The best order of 6 unequal ions on a ring

6 classical particles move on a circle of radius 1: 3 of kind A (charge q = 1), 2 of kind B (charge q = 3) and 1 of kind C (charge q = 4). A pair at chord distance r adds qq′/r. Find the order in the ground state, and enclose its energy E₀.

Bounds, including the cost of other orders, are rounded outwards (lower ones down, upper ones up), and the closest rival's energy down and its slack up. Percentages come from the printed bounds.

Clusters first. Each pair is best off diametrically opposite, which gives AA 3 × 0.5, AB 6 × 1.5, AC 3 × 2, BB 1 × 4.5, BC 2 × 6. So E₀ ≥ 33. The sum of a triple's three such pair energies has the minimum (certified as below) AAA 1.732 (×1), AAB 3.954 (×6), AAC 5.032 (×3), ABB 8.437 (×3), ABC 10.611 (×6), BBC 19.019 (×1). Each pair lies in 4 triples, and dividing the total by 4 gives E₀ ≥ 37.13. The 15 clusters of 4, divided by 6, give 40.43. The 6 clusters of 5, divided by 4, give 43.25.

In a fixed cyclic order a pair's angle θ stays between 0 and 2π, and with r = 2 sin(θ/2) its energy has a second derivative of at least (1/8)qq′. Under shifts δ with Σqδ = 0, the pairs' Taylor terms ½ × (1/8)qq′(δ − δ′)² add up to (13/16)Σqδ², as Σq = 13. So trial angles with net torques G (per radian) bound their whole order by E ≥ E_trial − Σ (4/13)G²/q. Take ABABAC at 0, 58, 115, 172, 230, 295 degrees. For each later particle, a row gives the distance, the pair energy and the torque on that particle, each calculated from the angles.
A₁ | 0.97, 3.094, 2.791 | 1.687, 0.59284, 0.189 | 1.995, 1.50366, 0.053 | 1.813, 0.55169, −0.129 | 1.075, 3.72232, −2.921
B₂ | 0.954, 3.14361, 2.895 | 1.677, 5.36563, 1.742 | 1.995, 1.50366, 0.053 | 1.758, 6.82736, −1.853
A₃ | 0.954, 3.14361, 2.895 | 1.687, 0.59284, 0.189 | 2, 2, 0
B₄ | 0.97, 3.094, 2.791 | 1.758, 6.82736, 1.853
A₅ | 1.075, 3.72232, 2.921
particle | G | slack
A₁ | 0.017 | 8.9×10⁻⁵
B₂ | −0.046 | 0.00022
A₃ | 0 | 0
B₄ | 0.046 | 0.00022
A₅ | −0.017 | 8.9×10⁻⁵
C₆ | 0 | 0
The rows' pair energies sum to 9.46451 + 16.84026 + 5.73645 + 9.92136 + 3.72232. The minimum for ABABAC is therefore in [45.68428, 45.68491].

trial for ABABAC | lower | upper | gap/E₀
equal spacing | 45.27 | 45.79 | 1.1%
equilibrium rounded to 5° | 45.57 | 45.72 | 0.33%
equilibrium rounded to 1° | 45.68428 | 45.68491 | 0.0014%
equilibrium rounded to 0.1° | 45.68467 | 45.68482 | 0.00033%
Measured from the final upper bound, the cluster bounds leave 28%, 19%, 12% and 5.3%.

The closest rival, AABBAC, taken at 0, 38, 94, 174, 232, 297, has the torques 0.033, −0.002, 0.104, −0.107, 0.011, −0.039, so it can't go below its energy less its slack, 45.7555 − 0.0028 = 45.7527. Certifying all 6 orders (up to rotation and reflection) at their equilibria, in interval arithmetic, took under 0.01 s.
rank | order | spacings, each to the nearest degree | E, at least
1 | ABABAC | 58, 57, 57, 58, 65, 65 | 45.68479
2 | AABBAC | 38, 56, 79, 58, 65, 63 | 45.7549
3 | AABABC | 38, 56, 57, 58, 88, 63 | 45.795
4 | AABACB | 37, 56, 58, 65, 88, 56 | 45.810
5 | AAABBC | 37, 37, 55, 80, 89, 63 | 45.912
6 | AAABCB | 36, 36, 55, 88, 88, 55 | 45.966
The first equilibrium's energy is at most 45.68480. So 45.68479 ≤ E₀ ≤ 45.68480, and the ground state is ABABAC. Any inequivalent order costs at least 0.070 more, about 0.15% of E₀.